A two-electron InN quantum dot in a magnetic field

Two electrons move in a continuous plane with ħω₀ = 5 meV of parabolic confinement and a perpendicular field of 2 T. InN is modelled by one band with m* = 0.07, dielectric constant 15 and |g*| = 1.7, taking 1 hartree = 27211.4 meV and μ_B = 0.057884 meV/T as exact. Is the ground state a singlet or a triplet?

Bounds on ε, on energies and on the fields at which levels change order are rounded outwards (lower ones down, upper ones up). Percentages come from the printed bounds.

In meV, ½ħω_c = 0.057884 × 2/0.07 = 1.6538, ħω = √(5² + 1.6538²) = 5.2664, and the effective hartree is 27211.4 × 0.07/15² = 8.4658. So the relative motion is p² + r²/4 + λ/r with λ = √(8.4658/5.2664) = 1.2679. If λ/r raises its lowest level of angular momentum m by ε, the energy is 5.2664(2 + m + ε) − 1.6538m, less 1.7 × 0.057884 × 2 = 0.1968 for the triplets of odd m. Only m ≥ 0 can win.

In the free state, Bazley gives ε ≥ min(λ/⟨r⟩, 2), and first order ε ≤ λ⟨r⟩/(2m + 1). The tangent 1/r ≥ 3/2a − r²/2a³ leaves an oscillator.
m | ⟨r⟩ | Bazley | a | tangent | first order
0 | √(π/2) | 1.011 | 1.7 | 1.1187 + 1(√0.4839 − 1), so 0.814 | 1.590
1 | (3/2)√(π/2) | 0.674 | 2.2 | 0.8645 + 2(√0.7619 − 1), so 0.610 | 0.795
2 | (15/8)√(π/2) | 0.539 | 2.6 | 0.7315 + 3(√0.8557 − 1), so 0.506 | 0.596

Now let f be that state times n powers of r. Rayleigh–Ritz gives upper bounds, and the inner projection λ/r ≥ λ|g⟩⟨g|r|g⟩⁻¹⟨g|, on the functions g = (free Hamiltonian − energy)f, gives lower ones.
m | at λ = 0 | simple bounds | n = 8
0 | 10.533 | [15.857, 18.907] | [16.90917, 16.90918]
1 | 13.949 | [17.498, 18.136] | [17.88299, 17.88300]
2 | 17.758 | [20.596, 20.897] | [20.80660, 20.80661]
The tangent at a = 2.9 puts m = 3 above 23.502 even with the Zeeman term, and rises by about 3.3 for each further m. So the ground state is the m = 0 singlet, with the m = 1 triplet 0.97381 to 0.97383 meV higher. Of the listed m, the simple bounds would leave m = 0 and 1 open.

The first five m have these energies at other fields, where a higher m may lie lower.
B (T) | ħω | λ | m = 0 | m = 1 | m = 2 | m = 3 | m = 4
0 | √(25 + 0²) = 5.000 | 1.301 | [16.179, 16.180] | [18.827, 18.828] | [22.968, 22.969] | [27.502, 27.503] | [32.202, 32.203]
0.5 | √(25 + 0.4135²) = 5.017 | 1.299 | [16.226, 16.227] | [18.423, 18.424] | [22.214, 22.215] | [26.302, 26.303] | [30.654, 30.655]
1 | √(25 + 0.8269²) = 5.068 | 1.292 | [16.365, 16.366] | [18.133, 18.134] | [21.606, 21.607] | [25.280, 25.281] | [29.317, 29.318]
3 | √(25 + 2.481²) = 5.582 | 1.232 | [17.766, 17.767] | [18.025, 18.026] | [20.505, 20.506] | [22.817, 22.818] | [25.895, 25.896]
4 | √(25 + 3.308²) = 5.995 | 1.188 | [18.883, 18.884] | [18.496, 18.497] | [20.623, 20.624] | [22.403, 22.404] | [25.153, 25.154]
6 | √(25 + 4.961²) = 7.044 | 1.096 | [21.678, 21.679] | [20.165, 20.166] | [21.791, 21.792] | [22.723, 22.724] | [25.036, 25.037]

These selected pairs of levels provably change order:
m | n | between (T) | width/upper end | time
0 and 1 | 2 | 3.380 and 3.402 | 0.65% | 0.31 s
0 and 1 | 3 | 3.38913 and 3.38974 | 0.018% | 0.30 s
0 and 1 | 4 | 3.38934 and 3.38938 | 0.0012% | 0.29 s
0 and 1 | 6 | 3.38935 and 3.38936 | 0.00030% | 0.28 s
1 and 3 | 8 | 13.31239 and 13.31240 | 7.5×10⁻⁵% | 0.35 s